Inner projections for two electrons on a 3-sphere

Two electrons on the surface of a 3-sphere in ℝ⁴ have H = −½(∇₁² + ∇₂²) + V, with V = 5/r along the chord r, for unit radius. For a radius of 5 bohr the energy is E/25 hartree. E is the second level of symmetry ³D°, whose states are functions of r times (x₁y₂ − x₂y₁)(z₁ + z₂) + (x₁z₂ − x₂z₁)(y₁ + y₂).

Bounds are rounded outwards (lower ones down, upper ones up). Gaps come from the printed numbers.

Write the state as f(r) times the free state with orbital momenta 1 and 2. On f, H = 11/2 + K + V, and means ⟨…⟩ have the weight r⁴(4 − r²)^(5/2) on [0, 2]. Here Krᵏ = ¼k(k + 10) rᵏ − k(k + 3) rᵏ⁻², so Kr = −4/r + (11/4)r and Kr² = −10 + 6r². Its levels are 0, 6, 14, 24, … ⟨Krᵏ⟩ = 0 and ⟨r⟩ = μ = (8192/2079)/π ≈ 1.254254 give ⟨r⁻¹⟩ = (11/16)μ, ⟨r²⟩ = 5/3, ⟨r³⟩ = (24/13)μ, ⟨r⁴⟩ = 10/3 and ⟨r⁵⟩ = (256/65)μ.

Schwarz's inequality gives V ≥ |g⟩⟨g|/⟨g²/V⟩ for any g. Choosing g = (K − ε)f makes this weaker repulsion solvable: it lifts as many of K's levels above ε as the quadratic form G = ⟨fg⟩ + ⟨g²/V⟩ has negative directions. Try f = 1 − (3/5)r², with Kf = 6 − (18/5)r² and 1/V = r/5:
⟨f²⟩ = ⟨1 − (6/5)r² + (9/25)r⁴⟩ = 1 − 2 + 6/5 = 1/5
⟨rf²⟩ = ⟨r − (6/5)r³ + (9/25)r⁵⟩ = μ − (144/65)μ + (2304/1625)μ = (329/1625)μ.
So G ≈ 0.050788(ε − 6)² − 0.20000(ε − 6), negative from 6.000 to 9.938. Hence E − 11/2 ≥ 9.937.

At ε = 10.538, one of two levels must be lifted:
f = 1 + 4.457r − 3.802r²
g = −17.828/r + 27.482 − 34.711116r + 17.253476r²
⟨fg⟩ ≈ −10.485101
⟨g²/V⟩ ≈ 10.485086.
G ≈ −0.000015 < 0, so E − 11/2 ≥ 10.538. Bazley's projection on 2, 3, 4, 8 and 16 of K's eigenfunctions gives 10.342, 10.538, 10.571, 10.5898 and 10.59172.

Building f from the first n of 1, r, r², …, with Rayleigh–Ritz in the same, encloses E − 11/2. Gaps are relative to V's shift of this level, about 4.59.
n | lower | upper | gap | time
3 | 10.538 | 10.621 | 1.8% | 10 ms
4 | 10.591857 | 10.591910 | 0.0012% | 10 ms
6 | 10.5918996684 | 10.5918996703 | 4.1×10⁻⁸% | 20 ms
So 16.0918996684 ≤ E ≤ 16.0918996703.